H₆⁵⁺ as a trigonal prism: a two-sided bound from Temple's inequality, with the next level bounded by Sturmians

An electron moves around these fixed nuclei, with positions (x, y, z) in bohr:
  1: charge 1 at (1.15, 0, 1)
  2: charge 1 at (−0.58, 1, 1)
  3: charge 1 at (−0.58, −1, 1)
  4: charge 1 at (1.15, 0, −1)
  5: charge 1 at (−0.58, 1, −1)
  6: charge 1 at (−0.58, −1, −1)
E is the ground-state energy. In atomic units, without the constant repulsion between the nuclei, H = −∇²/2 + V, where V is the sum over the nuclei of −(charge)/(distance from the nucleus). Write Δ for ∇².
A variational calculation with many Gaussians gives E ≈ −3.1976 (computed). It guides the search, but the proof does not rely on it. The task is to bound E from both sides, without a basis set. Proved bounds are rounded outwards at each step, and the window comes from the printed bounds.

Let E₁ be the next level among states that are even in y and z, as the lowest one is. On these states (H − E)(H − E₁) ≥ 0, as no level lies between. For a trial state with mean ⟨H⟩ < E₁ and variance σ² = ⟨H²⟩ − ⟨H⟩², that gives
  ⟨H⟩ − σ²/(E₁ − ⟨H⟩) ≤ E ≤ ⟨H⟩ (Temple's inequality).
E₁ may be replaced by a proved lower bound that is still above ⟨H⟩, but not by a variational estimate, which is too high. So first bound E₁ from below.

Let T = (k² − ∇²)/2. By the Birman–Schwinger principle, H has as many levels below −k²/2 as −kT⁻¹V has eigenvalues above k. For one nucleus of charge Z, that operator's eigenvalues are Z/n, and its eigenfunctions are the Sturmians of shell n, which are hydrogen-like orbitals that all have the exponent k. Keep the shells n ≤ N on each nucleus, and raise its other eigenvalues to Z/(N + 1). In the inner product ⟨f|T|g⟩, that gives
  −kT⁻¹V ≤ C + F,
where the number C is the sum of Z/(N + 1) over the nuclei, and F is the sum of Z(1/n − 1/(N + 1)) times the projection on each shell that is kept. F has finite rank, so its eigenvalues are those of a small matrix of the Sturmians' overlaps. These are polynomials times exponentials, such as (1 + kR) exp(−kR) for two 1s Sturmians a distance R apart. If C plus F's second largest eigenvalue on these states is at most k, then E₁ ≥ −k²/2. Here are the smallest such k, rounded up, as shells are added:
  N | size of the matrix | C | k | F's two largest eigenvalues | −k²/2, rounded down
  1 | 2 | 3.000 | 3.5 | 0.512, 0.500 | −6.13
  2 | 9 | 2.000 | 2.68 | 0.774, 0.671 | −3.60
  3 | 24 | 1.500 | 2.34 | 1.209, 0.839 | −2.74
At k = 2.34, the condition was verified in interval arithmetic, which proves E₁ ≥ −2.74.

Terms that are alike share a coefficient, and are written as sums:
  Σ is over all the nuclei
  Σ_K is over the pairs (1, 2), (1, 3), (2, 3), (4, 5), (4, 6) and (5, 6), 2.0 apart
  Σ_L is over the pairs (1, 4), (2, 5) and (3, 6), 2.0 apart
  Σ_M is over the pairs (1, 5), (1, 6), (2, 4), (2, 6), (3, 4) and (3, 5), 2.8 apart
  Σ_T is over the triples (1, 2, 3) and (4, 5, 6)
  Σ_U is over the triples (1, 2, 4), (1, 3, 4), (2, 1, 5), (2, 3, 5), (3, 1, 6), (3, 2, 6), (4, 5, 1), (4, 6, 1), (5, 4, 2), (5, 6, 2), (6, 4, 3) and (6, 5, 3)
Inside a sum, a, b and d are the electron's distances from the first, second and third nucleus. So |∇a| = 1 and Δa = 2/a, and c = ∇a·∇b is the cosine of the angle between the directions to the two nuclei. Also r² = x² + y² + z².

Now take ψ = P, with P a combination of Slater-like functions, so that Hψ = VP − ΔP/2. The variance is the mean square of Hψ/ψ − ⟨H⟩, the deviation of the local energy. The tables of regions show where that is large, but do not steer the search. Each round scans a fixed list of functions, with exponents and constants sized from the variational calculation, skipping any that are nearly combinations of those in use. Of the candidates that do not raise ⟨H⟩ too far, it keeps the one that gives the least σ². The others shown are sampled afterwards, favouring a low σ² or ⟨H⟩ but leaving out near-ties with the one kept. These rounds are only computed, and the last state is then treated rigorously.

Using the computed E, draw an exponent at random near 0.9√(−2E), and round it. Start with equal orbitals on all the nuclei, P = Σ(exp(−2.4a)).
Then ⟨H⟩ ≈ −2.455 and σ² ≈ 8.8. As ⟨H⟩ is above −2.74, this gives no lower bound yet.

Round 1. The variance comes from these regions:
  region | probability | share of σ² | mean deviation there
  within 0.5 of a nucleus | 35% | 86% | 2.3
  elsewhere | 65% | 14% | −1.2
Some of the candidates have these Laplacians:
  f = Σ_K(exp(−1.2a − 1.2b)/(a + b)), Δf = Σ_K((−2.4/(a(a + b)) − 2.4/(b(a + b)) + 2.88(1 + c)/(a + b) − 2/(a(a + b)²) − 2/(b(a + b)²) + 4.8(1 + c)/(a + b)² + 4(1 + c)/(a + b)³) exp(−1.2a − 1.2b)).
  f = Σ_M(exp(−1.2a − 1.2b)/(a + b)), Δf = Σ_M((−2.4/(a(a + b)) − 2.4/(b(a + b)) + 2.88(1 + c)/(a + b) − 2/(a(a + b)²) − 2/(b(a + b)²) + 4.8(1 + c)/(a + b)² + 4(1 + c)/(a + b)³) exp(−1.2a − 1.2b)).
  f = Σ_M((a² − b²) exp(−4a) + (b² − a²) exp(−4b)), Δf = Σ_M((−24a + 8b²/a + 16a² − 16b² + 16bc) exp(−4a) + (8a²/b − 24b − 16a² + 16ac + 16b²) exp(−4b)).
  f = Σ_M(ab exp(−2a − 2b)), Δf = Σ_M((2a/b + 2b/a − 8a − 8b + 2c + 8ab − 4ac − 4bc + 8abc) exp(−2a − 2b)).
  f = Σ_K((a + b) exp(−1.2a − 1.2b)), Δf = Σ_K((2/a − 2.4(a + b)/a + 2/b − 2.4(a + b)/b − 4.8(1 + c) + 2.88(1 + c)(a + b)) exp(−1.2a − 1.2b)).
With the coefficients that minimize σ² for each of the 82 candidates, the results include:
  function | its coefficient | ⟨H⟩ | σ²
  Σ_K(exp(−1.2a − 1.2b)/(a + b)) | −47 | −2.8385 | 1.43
  Σ_M(exp(−1.2a − 1.2b)/(a + b)) | −2100 | −3.0560 | 0.332
  Σ_U((a + b + d) exp(−0.8a − 0.8b − 0.8d)) | 2.4 | −3.1903 | 0.0184
  Σ_M((a² − b²) exp(−4a) + (b² − a²) exp(−4b)) | 0.034 | −2.8883 | 1.37
  Σ_M(ab exp(−2a − 2b)) | 56 | −3.1241 | 0.207
  Σ_K((a + b) exp(−1.2a − 1.2b)) | 7.1 | −3.1478 | 0.0828
Keep Σ_U((a + b + d) exp(−0.8a − 0.8b − 0.8d)). Rounded, P = Σ(exp(−2.4a)) + 2.4 Σ_U((a + b + d) exp(−0.8a − 0.8b − 0.8d)).
Then ⟨H⟩ ≈ −3.190 and σ² ≈ 0.018. Temple's correction is about 0.018/0.45 ≈ 0.040.

Round 2. The variance comes from these regions:
  region | probability | share of σ² | mean deviation there
  within 0.5 of a nucleus | 11% | 28% | −0.16
  in between | 88% | 70% | 0.02
  over 2 from every nucleus | 1% | 2% | 0.21
Some of the candidates have these Laplacians:
  f = z² exp(−2.4√(5 + r²))/(5 + r²), Δf = (2/(5 + r²) − 16.8z²/((5 + r²)√(5 + r²)) − 14z²/(5 + r²)² + 5.76r²z²/(5 + r²)² + 12r²z²/((5 + r²)²√(5 + r²)) + 8r²z²/(5 + r²)³) exp(−2.4√(5 + r²)).
  f = Σ_K(exp(−1.2a − 1.2b)), Δf = Σ_K((−2.4/a − 2.4/b + 2.88(1 + c)) exp(−1.2a − 1.2b)).
  f = Σ_K(ab exp(−1.2a − 1.2b)), Δf = Σ_K((2a/b + 2b/a − 2.4a(2 + c) − 2.4b(2 + c) + 2c + 2.88ab(1 + c)) exp(−1.2a − 1.2b)).
  f = Σ_K(exp(−0.48a − 1.92b) + exp(−1.92a − 0.48b)), Δf = Σ_K((−0.96/a − 3.84/b + 0.2304(17 + 8c)) exp(−0.48a − 1.92b) + (−3.84/a − 0.96/b + 0.2304(17 + 8c)) exp(−1.92a − 0.48b)).
With the coefficients that minimize σ² for each of the 81 candidates, the results include:
  function | its coefficient | ⟨H⟩ | σ²
  z² exp(−2.4√(5 + r²))/(5 + r²) | 470 | −3.1932 | 0.0128
  Σ_K(exp(−1.2a − 1.2b)) | 3.9 | −3.1955 | 0.00720
  Σ_T(exp(−0.8a − 0.8b − 0.8d)) | 9.5 | −3.1956 | 0.00816
  Σ_K(ab exp(−1.2a − 1.2b)) | −0.35 | −3.1900 | 0.0180
  Σ_K(exp(−0.48a − 1.92b) + exp(−1.92a − 0.48b)) | −25 | −3.1955 | 0.00620
Keep Σ_K(exp(−0.48a − 1.92b) + exp(−1.92a − 0.48b)). Rounded, P = Σ(exp(−2.4a)) − 30 Σ_U((a + b + d) exp(−0.8a − 0.8b − 0.8d)) − 25 Σ_K(exp(−0.48a − 1.92b) + exp(−1.92a − 0.48b)).
Then ⟨H⟩ ≈ −3.195 and σ² ≈ 0.0062. Temple's correction is about 0.0062/0.46 ≈ 0.013.

Round 3. The variance comes from these regions:
  region | probability | share of σ² | mean deviation there
  within 0.5 of a nucleus | 11% | 23% | −0.05
  in between | 88% | 73% | 0.01
  over 2 from every nucleus | 1% | 4% | 0.16
Some of the candidates have these Laplacians:
  f = Σ_K(ab exp(−2a − 2b)), Δf = Σ_K((2a/b + 2b/a − 8a − 8b + 2c + 8ab − 4ac − 4bc + 8abc) exp(−2a − 2b)).
  f = r² exp(−2.4√(5 + r²)), Δf = (6 + 5.76r⁴/(5 + r²) + 2.4r⁴/((5 + r²)√(5 + r²)) − 16.8r²/√(5 + r²)) exp(−2.4√(5 + r²)).
  f = r² exp(−2.4√(1 + r²)), Δf = (6 + 5.76r⁴/(1 + r²) + 2.4r⁴/((1 + r²)√(1 + r²)) − 16.8r²/√(1 + r²)) exp(−2.4√(1 + r²)).
  f = exp(−2.4√(1 + r²)), Δf = (5.76r²/(1 + r²) + 2.4r²/((1 + r²)√(1 + r²)) − 7.2/√(1 + r²)) exp(−2.4√(1 + r²)).
With the coefficients that minimize σ² for each of the 80 candidates, the results include:
  function | its coefficient | ⟨H⟩ | σ²
  Σ_K(ab exp(−2a − 2b)) | 13 | −3.1960 | 0.00434
  r² exp(−2.4√(5 + r²)) | 250 | −3.1965 | 0.00390
  r² exp(−2.4√(1 + r²)) | 20 | −3.1966 | 0.00425
  Σ_M(exp(−2.4b)/(3 + a) + exp(−2.4a)/(3 + b)) | no gain (meaning under about 1%)
  exp(−2.4√(1 + r²)) | −18 | −3.1964 | 0.00483
Keep r² exp(−2.4√(5 + r²)). Rounded, P = Σ(exp(−2.4a)) − 23 Σ_U((a + b + d) exp(−0.8a − 0.8b − 0.8d)) − 18 Σ_K(exp(−0.48a − 1.92b) + exp(−1.92a − 0.48b)) + 250r² exp(−2.4√(5 + r²)).
Then ⟨H⟩ ≈ −3.1964 and σ² ≈ 0.0040. Temple's correction is about 0.0040/0.46 ≈ 0.0087.

Round 4. The variance comes from these regions:
  region | probability | share of σ² | mean deviation there
  within 0.5 of a nucleus | 11% | 34% | −0.05
  in between | 88% | 64% | 0.01
  over 2 from every nucleus | 1% | 2% | −0.02
Some of the candidates have these Laplacians:
  f = Σ(exp(−6a)), Δf = Σ((36 − 12/a) exp(−6a)).
  f = Σ_K(b exp(−2.4a) + a exp(−2.4b)), Δf = Σ_K((2/b − 4.8b/a + 5.76b − 4.8c) exp(−2.4a) + (2/a − 4.8a/b + 5.76a − 4.8c) exp(−2.4b)).
  f = Σ_K(b² exp(−2.4a) + a² exp(−2.4b)), Δf = Σ_K((6 − 4.8b²/a + 5.76b² − 9.6bc) exp(−2.4a) + (6 − 4.8a²/b + 5.76a² − 9.6ac) exp(−2.4b)).
  f = Σ(a exp(−4a)), Δf = Σ((2/a − 16 + 16a) exp(−4a)).
With the coefficients that minimize σ² for each of the 78 candidates, the results include:
  function | its coefficient | ⟨H⟩ | σ²
  Σ(exp(−6a)) | −0.47 | −3.19660 | 0.00316
  Σ_K(exp(−2.4b)/(1 + a) + exp(−2.4a)/(1 + b)) | −2.6 | −3.19715 | 0.00155
  Σ_K(b exp(−2.4a) + a exp(−2.4b)) | −0.16 | −3.19717 | 0.00144
  Σ_K(b² exp(−2.4a) + a² exp(−2.4b)) | −0.059 | −3.19713 | 0.00161
  Σ(a exp(−4a)) | 3.2 | −3.19658 | 0.00319
Keep Σ_K(b exp(−2.4a) + a exp(−2.4b)). Rounded, P = Σ(exp(−2.4a)) − 1.1 Σ_U((a + b + d) exp(−0.8a − 0.8b − 0.8d)) − 1.43 Σ_K(exp(−0.48a − 1.92b) + exp(−1.92a − 0.48b)) + 18r² exp(−2.4√(5 + r²)) − 0.16 Σ_K(b exp(−2.4a) + a exp(−2.4b)).
Then ⟨H⟩ ≈ −3.1972 and σ² ≈ 0.0015. Temple's correction is about 0.0015/0.46 ≈ 0.0033.

Round 5. The variance comes from these regions:
  region | probability | share of σ² | mean deviation there
  within 0.5 of a nucleus | 11% | 17% | −0.011
  in between | 88% | 75% | 0.002
  over 2 from every nucleus | 1% | 8% | −0.12
Some of the candidates have these Laplacians:
  f = Σ_M(exp(−2a − 2b)), Δf = Σ_M((−4/a − 4/b + 8 + 8c) exp(−2a − 2b)).
  f = Σ_L(exp(−2.4a − 1.2b) + exp(−1.2a − 2.4b)), Δf = Σ_L((−4.8/a − 2.4/b + 1.44(5 + 4c)) exp(−2.4a − 1.2b) + (−2.4/a − 4.8/b + 1.44(5 + 4c)) exp(−1.2a − 2.4b)).
  f = Σ(exp(−4a)), Δf = Σ((16 − 8/a) exp(−4a)).
With the coefficients that minimize σ² for each of the 76 candidates, the results include:
  function | its coefficient | ⟨H⟩ | σ²
  Σ_M(exp(−2a − 2b)) | −6.5 | −3.19736 | 7.60×10⁻⁴
  Σ_M(exp(−1.2a − 1.2b)/(a + b)) | −3.0 | −3.19734 | 8.22×10⁻⁴
  Σ_L(exp(−2.4a − 1.2b) + exp(−1.2a − 2.4b)) | −0.35 | −3.19716 | 0.00121
  Σ_T(abd exp(−0.8a − 0.8b − 0.8d)) | −0.39 | −3.19746 | 9.52×10⁻⁴
  Σ_L(exp(−2.4b)/(3 + a) + exp(−2.4a)/(3 + b)) | −0.89 | −3.19714 | 0.00126
  Σ(exp(−4a)) | −0.017 | −3.19720 | 0.00142
Keep Σ_M(exp(−2a − 2b)). Rounded, P = Σ(exp(−2.4a)) − 0.7 Σ_U((a + b + d) exp(−0.8a − 0.8b − 0.8d)) − 1.17 Σ_K(exp(−0.48a − 1.92b) + exp(−1.92a − 0.48b)) + 9r² exp(−2.4√(5 + r²)) − 0.156 Σ_K(b exp(−2.4a) + a exp(−2.4b)) − 7 Σ_M(exp(−2a − 2b)).
Then ⟨H⟩ ≈ −3.1973 and σ² ≈ 7.7×10⁻⁴. Temple's correction is about 7.7×10⁻⁴/0.46 ≈ 0.0017.

Round 6. The variance comes from these regions:
  region | probability | share of σ² | mean deviation there
  within 0.5 of a nucleus | 11% | 8% | 0.009
  in between | 88% | 88% | −0.001
  over 2 from every nucleus | 1% | 4% | −0.05
Some of the candidates have these Laplacians:
  f = Σ_M(exp(−3a − 3b)), Δf = Σ_M((−6/a − 6/b + 18 + 18c) exp(−3a − 3b)).
  f = Σ(a² exp(−4a)), Δf = Σ((6 − 24a + 16a²) exp(−4a)).
  f = Σ_L(exp(−1.2a − 1.2b)), Δf = Σ_L((−2.4/a − 2.4/b + 2.88(1 + c)) exp(−1.2a − 1.2b)).
With the coefficients that minimize σ² for each of the 73 candidates, the results include:
  function | its coefficient | ⟨H⟩ | σ²
  Σ_M(exp(−3a − 3b)) | no gain
  z² exp(−2.4√(5 + r²))/(5 + r²) | −90 | −3.19752 | 3.64×10⁻⁴
  Σ_T(exp(−0.8a − 0.8b − 0.8d)) | −1.1 | −3.19750 | 4.34×10⁻⁴
  Σ(a² exp(−4a)) | 0.054 | −3.19738 | 7.43×10⁻⁴
  Σ_L(exp(−1.2a − 1.2b)) | no gain
Keep z² exp(−2.4√(5 + r²))/(5 + r²). Rounded, P = Σ(exp(−2.4a)) − 0.825 Σ_U((a + b + d) exp(−0.8a − 0.8b − 0.8d)) − 1.18 Σ_K(exp(−0.48a − 1.92b) + exp(−1.92a − 0.48b)) + 12r² exp(−2.4√(5 + r²)) − 0.167 Σ_K(b exp(−2.4a) + a exp(−2.4b)) − 9 Σ_M(exp(−2a − 2b)) − 90z² exp(−2.4√(5 + r²))/(5 + r²).
Then ⟨H⟩ ≈ −3.19751 and σ² ≈ 3.7×10⁻⁴. Temple's correction is about 3.7×10⁻⁴/0.46 ≈ 8.0×10⁻⁴.

Round 7. The variance comes from these regions:
  region | probability | share of σ² | mean deviation there
  within 0.5 of a nucleus | 11% | 15% | −0.010
  in between | 88% | 75% | 0.002
  over 2 from every nucleus | 1% | 10% | −0.07
Some of the candidates have these Laplacians:
  f = Σ_L(ab exp(−3a − 3b)), Δf = Σ_L((2a/b + 2b/a − 6a(2 + c) − 6b(2 + c) + 2c + 18ab(1 + c)) exp(−3a − 3b)).
  f = Σ(exp(−2.4a)/(3 + a)), Δf = Σ((−4.8/(a(3 + a)) + 5.76/(3 + a) − 2/(a(3 + a)²) + 4.8/(3 + a)² + 2/(3 + a)³) exp(−2.4a)).
  f = Σ_K((a + b)² exp(−1.2a − 1.2b)), Δf = Σ_K((4(a + b)/a − 2.4(a + b)²/a + 4(a + b)/b − 2.4(a + b)²/b + 4(1 + c) − 9.6(1 + c)(a + b) + 2.88(1 + c)(a + b)²) exp(−1.2a − 1.2b)).
With the coefficients that minimize σ² for each of the 72 candidates, the results include:
  function | its coefficient | ⟨H⟩ | σ²
  Σ_L(ab exp(−3a − 3b)) | −5.4 | −3.197542 | 2.49×10⁻⁴
  Σ(exp(−2.4a)/(3 + a)) | −8.1 | −3.197534 | 2.57×10⁻⁴
  Σ_M(exp(−3a − 3b)) | 75 | −3.197538 | 2.92×10⁻⁴
  Σ_K(b² exp(−2.4a) + a² exp(−2.4b)) | 0.014 | −3.197522 | 3.34×10⁻⁴
  Σ_K((a + b)² exp(−1.2a − 1.2b)) | −0.021 | −3.197530 | 3.37×10⁻⁴
Keep Σ_L(ab exp(−3a − 3b)). Rounded, P = Σ(exp(−2.4a)) − 0.9 Σ_U((a + b + d) exp(−0.8a − 0.8b − 0.8d)) − 1.22 Σ_K(exp(−0.48a − 1.92b) + exp(−1.92a − 0.48b)) + 13r² exp(−2.4√(5 + r²)) − 0.172 Σ_K(b exp(−2.4a) + a exp(−2.4b)) − 9.7 Σ_M(exp(−2a − 2b)) − 120z² exp(−2.4√(5 + r²))/(5 + r²) − 5 Σ_L(ab exp(−3a − 3b)).
Then ⟨H⟩ ≈ −3.19754 and σ² ≈ 2.6×10⁻⁴. Temple's correction is about 2.6×10⁻⁴/0.46 ≈ 5.7×10⁻⁴.
One more round still finds a gain, but only seven rounds were planned, so stop here.

For the last state kept, integration with interval arithmetic on boxes, with separate bounds at the nuclei and far away, gives −3.197584 ≤ ⟨H⟩ ≤ −3.197488 and σ² ≤ 2.58×10⁻⁴. Temple's correction is at most 2.58×10⁻⁴/0.457 ≤ 5.65×10⁻⁴, which proves −3.198149 ≤ E ≤ −3.197488, a window of 6.6×10⁻⁴.